Rotational levels of ²⁰⁹Bi¹⁴N up to J = 80

For the ¹Σ⁺ state of ²⁰⁹Bi¹⁴N, let ρ = r/(1.963 Å) > 0 be the scaled bond length and z = 1 − 1/ρ. At rotational quantum number J, in cm⁻¹,

H_J = 0.3333(−d²/dρ² + J(J + 1)/ρ²) + V, V = 429800z² − 663000z³ − 1404000z⁴ + 3433000z⁵ + 43000000z⁶.

The constant B = 0.3333 belongs to the reduced mass 13.124 u. V was fitted to CCSD(T)/def2-TZVPP energies from 1.71 to 2.20 Å (rms error 7 cm⁻¹ about its unrounded minimum) and made to keep a single well outside that range; the rounded numbers define H_J.

Bound the lowest eigenvalue E(J) for J ≤ 80, and the rotational constant B₀ = 0.3333⟨1/ρ²⟩ of the J = 0 state. All claims are about this model, not about experiment.

Bounds, including the coefficients of linear ones, the range of B₀'s percentage change and any figure marked "at least", are rounded outwards (lower ones down, upper ones up). Gaps and percentages come from the printed numbers.

By Sturm's theorem V ≥ 329290z² for all z < 1. The right side is Kratzer's potential, 329290/ρ² − 658580/ρ + 329290. Its 1/ρ² term joins the centrifugal one, leaving a Coulomb problem at any J. With g = 329290/0.3333 = 987968.797 and n = ½ + √(g + (J + ½)²),

E(J) ≥ 329290·(1 − g/n²).

At J = 0, n = 994.466321 and E ≥ 331.1; at J = 80, n = 997.720661 and E ≥ 2473.6. The curve 333000(z − 0.001)² − 2, also under V and with its own g = 999099.910, gives a lower bound β on the next level when n is raised by 1.

Trial functions ρ^p exp(−bρ) have rational moments. For J = 0 take p = 1130.15 and b = 1128, so that (2260.3 − k)⟨zᵏ⁺¹⟩ = (4.3 − 2k)⟨zᵏ⟩ + k⟨zᵏ⁻¹⟩ and ⟨z⟩ = 0.00190, ⟨z²⟩ = 0.000444552, ⟨z³⟩ = 1.744×10⁻⁶, ⟨z⁴⟩ = 5.90×10⁻⁷, ⟨z⁵⟩ = 2.12×10⁻⁹ and ⟨z⁶⟩ = 1.30×10⁻⁹. The kinetic energy is 0.3333·1128²/2259.3 = 187.707 and ⟨V⟩ = 191.068 − 1.156 − 0.828 + 0.007 + 0.056. The sum ε, rounded up below, is an upper bound, and with the variance σ² Temple's lower bound is ε − σ²/(β − ε).

J | Kratzer's bound | p | b | ε | σ² | β | Temple's bound
0 | 331.1 | 1130.15 | 1128 | 376.86 | 218 | 993.2 | 376.50
20 | 470.8 | 1129.5 | 1127 | 516.33 | 219 | 1132.3 | 515.96
40 | 876.0 | 1127.6 | 1124 | 920.93 | 221 | 1535.4 | 920.56
60 | 1544.6 | 1125.4 | 1120 | 1589.14 | 225 | 2200.8 | 1588.76
80 | 2473.6 | 1117.85 | 1110 | 2518.39 | 234 | 3125.2 | 2518.00

At J = 80 the gap between the bounds, relative to the rotational energy 2142, is 2.1% with Kratzer's curve (200 ms) and 0.018% with Temple's (70 ms, given β). Mixing in the powers ρ^(p−2) to ρ^(p+2) gives [2518.28169, 2518.28196], or 1.3×10⁻⁵% (4 ms, given β, p and b), and with ρ^(p−4) to ρ^(p+4) the gap is 4.7×10⁻⁸% (6 ms). Those nine functions give 376.756612 ≤ E(0) ≤ 376.756613, 516.225806 ≤ E(20) ≤ 516.225807, 920.827711 ≤ E(40) ≤ 920.827713, 1589.029118 ≤ E(60) ≤ 1589.029119 and 2518.281920 ≤ E(80) ≤ 2518.281921.

H_J is linear in λ = J(J + 1), so E is a minimum of linear functions and concave in λ. It lies above the chord from λ = 0 to 6480, and below the line given by the J = 0 trial function, whose ⟨1/ρ²⟩ is 2256²/(2260.3·2259.3). For all 81 values of J at once,

376.756 + 0.330482λ ≤ E(J) ≤ 376.86 + 0.332181λ.

At J = 40 (λ = 1640) this reads 918.74648 ≤ E ≤ 921.63684. The chord loses 2.1 there, against 45 for Kratzer's curve.

B₀ is the slope at λ = 0, so it lies between the slopes of the chords on either side. The operator is just as well defined for the unphysical λ = ±¼. Thirteen functions give E ≥ 376.673567232 at λ = −¼, E ≤ 376.756612048 at 0 and E ≥ 376.839656830 at ¼, so 0.33217912 ≤ B₀ ≤ 0.33217927. Zero-point motion thus changes the rotational constant of ²⁰⁹Bi¹⁴N by −0.3363% to −0.3362%. Dunham's first-order estimate, with ω = 2√(0.3333·429800) and a₁ = −663000/429800 − 2, is B + 3B²(1 + a₁)/ω = 0.33218060, too high by at least 1.3×10⁻⁶.

Concavity also makes the rigid rotor E(0) + B₀λ an upper bound. Its certified excess, beside the usual centrifugal estimate (0.3333²/429800)λ², is:

J | excess | estimate
20 | [0.046035, 0.046101] | 0.045593
40 | [0.70265, 0.70291] | 0.69517
60 | [3.50307, 3.50363] | 3.4623
80 | [10.9953, 10.9964] | 10.853

At J = 80 the estimate is too low by at least 0.14.

Gaps and ratios use the printed bounds unless stated. Intermediate decimals and uncertified values are each rounded from full precision.